19 strictly correlated electrons in a power-law cloud

In continuous three-dimensional space, 19 electrons have a density ρ ∝ (1 + r²/4)⁻⁴. Pairs at distance d repel with w = 1/d. V is the least mean repulsion of any plan, a joint distribution of the 19 positions with density ρ.

Bounds on V and on integrals are rounded outwards (lower ones down, upper ones up), and percentages come from the printed numbers unless stated otherwise. The tangent's constant term is rounded down.

For a closed-form bound, project each position stereographically to a unit vector X in four dimensions, with r = 1.3 on the equator. Then 1/d = cc′/|X − X′| for c² = 2.6/(1.69 + r²). By its tangent in |X − X′|² near 1.45², 1/|X − X′| is at least 0.7064 + 0.328 X·X′. The pair sums are squares of Σc and ΣcX less self-terms, and a mean square is at least the squared mean. With ∫ρc ≥ 15.35, ∫ρc² ≤ 13.37 and |∫ρcX| ≥ 0.62, this gives V ≥ ½[0.7064(15.35² − 13.37) + 0.328(0.62² − 13.37)] ≥ 76.3.

Upper bounds. The mean number N(r) within r is 1, 2, … at r = 0.526, 0.686, 0.811, 0.921, 1.02, 1.12, 1.22, 1.32, 1.42, 1.53, 1.65, 1.77, 1.92, 2.08, 2.28, 2.54, 2.90, 3.55. Cut ρ into 1900 thin shells of equal weight, deal them into 100 equally likely configurations, optimize each one's angles and rotate it at random. Placing electrons at N(r) = t, 1 + t, 2 + t, … for 0 < t < 1 gives V ≤ 82.462, the zigzag t, 2 − t, 2 + t, 4 − t, 4 + t, … gives 82.375, and annealing the deal gives 82.350 (12 s).

Lower bounds. Suppose w ≥ g = u(r) + u(r′) + Σ_{l≤L} K_l(r, r′) P_l(cos θ) at all radii and mutual angles θ, where each kernel K_l is positive semidefinite. Summed over all pairs and self-pairs, its term is a sum of squared multipole moments, which average at least those of ρ (zero for l > 0). So V ≥ 18∫ρu + ½∬ρρK₀ − ½Σ∫ρK_l(r, r). A semidefinite program finds g in 20 radial splines, and interval arithmetic checks it everywhere, lowering it slightly where needed. Gaps to the best plan are relative to its repulsion:
L | unknowns | V ≥ | gap | time | g at r = r′ = 1.5
0 | 210 | 59.468 | 28% | 5 s | 0.333
1 | 420 | 77.140 | 6.3% | 7 s | 0.470 + 0.206 cos θ
2 | 630 | 80.654 | 2.1% | 11 s | 0.513 + 0.273 cos θ + 0.093 P₂
3 | 840 | 82.028 | 0.39% | 16 s | 0.543 + 0.328 cos θ + 0.156 P₂ + 0.056 P₃
4 | 1050 | 82.264 | 0.10% | 23 s | 0.556 + 0.353 cos θ + 0.190 P₂ + 0.082 P₃ + 0.023 P₄
6 | 1470 | 82.265 | 0.10% | 42 s | 0.557 + 0.356 cos θ + 0.195 P₂ + 0.087 P₃ + 0.026 P₄ + 0.002 P₅
Terms of g under 0.0005 in size are left out.

So 82.265 ≤ V ≤ 82.350. What follows is uncertified. In the best plan, multipole fluctuations account for 8% of the unrounded gap (l = 1), 12% (l = 2), 11% (l = 3) and 2% (l = 4). The rest is any other l, w − g on the plan's pairs, and discretization.

The bound's derivative approximates the Kantorovich potential v = δV/δρ; a trap −v would balance the repulsion. The last three columns are averages over the best plan, for an electron at r and for the count within r:
r | N(r) | ρ | v − v(5.3) | r² × outward force | distance to nearest neighbour | count's variance
0.3 | 0.21 | 1.8 | 10.1 | 0.17 | 0.95 | 0.2
0.44 | 0.61 | 1.6 | 9.78 | 0.49 | 0.97 | 0.2
0.76 | 2.57 | 1.1 | 8.77 | 2.08 | 0.97 | 0.8
0.98 | 4.57 | 0.81 | 7.95 | 3.69 | 1.0 | 0.4
1.2 | 6.80 | 0.56 | 7.10 | 5.48 | 1.1 | 1.2
1.4 | 8.79 | 0.39 | 6.36 | 7.09 | 1.2 | 1.0
1.6 | 10.61 | 0.27 | 5.66 | 8.60 | 1.3 | 0.7
1.8 | 12.20 | 0.18 | 5.02 | 9.92 | 1.4 | 0.7
2.2 | 14.63 | 0.081 | 3.91 | 12.03 | 1.5 | 0.7
2.7 | 16.50 | 0.030 | 2.82 | 13.83 | 1.9 | 0.4
4.1 | 18.42 | 0.0026 | 0.919 | 16.16 | 3.0 | 0.2
5.3 | 18.80 | 0.00046 | 0 | 16.87 | 4.1 | 0.2

How closely the rounded series for g follow w at r = r′ = 1.5 (rounded and not yet lowered, they can slightly exceed it):
θ | w | L = 1 | L = 2 | L = 4 | L = 6
15° | 2.554 | 0.669 | 0.860 | 1.150 | 1.165
30° | 1.288 | 0.648 | 0.808 | 1.008 | 1.016
45° | 0.871 | 0.616 | 0.729 | 0.829 | 0.831
60° | 0.667 | 0.573 | 0.638 | 0.666 | 0.665
75° | 0.548 | 0.523 | 0.547 | 0.546 | 0.546
90° | 0.471 | 0.470 | 0.467 | 0.470 | 0.469
105° | 0.420 | 0.417 | 0.405 | 0.420 | 0.420
120° | 0.385 | 0.367 | 0.365 | 0.385 | 0.385
150° | 0.345 | 0.292 | 0.335 | 0.343 | 0.343
180° | 0.333 | 0.264 | 0.333 | 0.334 | 0.333

Each program's dual is a relaxed pair distribution. In any plan 19 + 2⟨Σ_{i<j} P_l(cos θ)⟩ is a mean square, but these distributions need to keep it nonnegative only for l ≤ L:
l | L = 1 | L = 2 | L = 4 | L = 6 | plan
1 | 0.1 | 0.2 | 0.3 | 0.3 | 0.6
2 | −146 | 0.4 | 0.9 | 0.8 | 0.7
3 | 45 | −137 | 1.6 | 1.6 | 1.1
4 | 133 | 133 | 11 | 12 | 12
5 | −11 | 3 | −5 | 0.7 | 2.0
6 | −67 | 105 | 74 | 71 | 71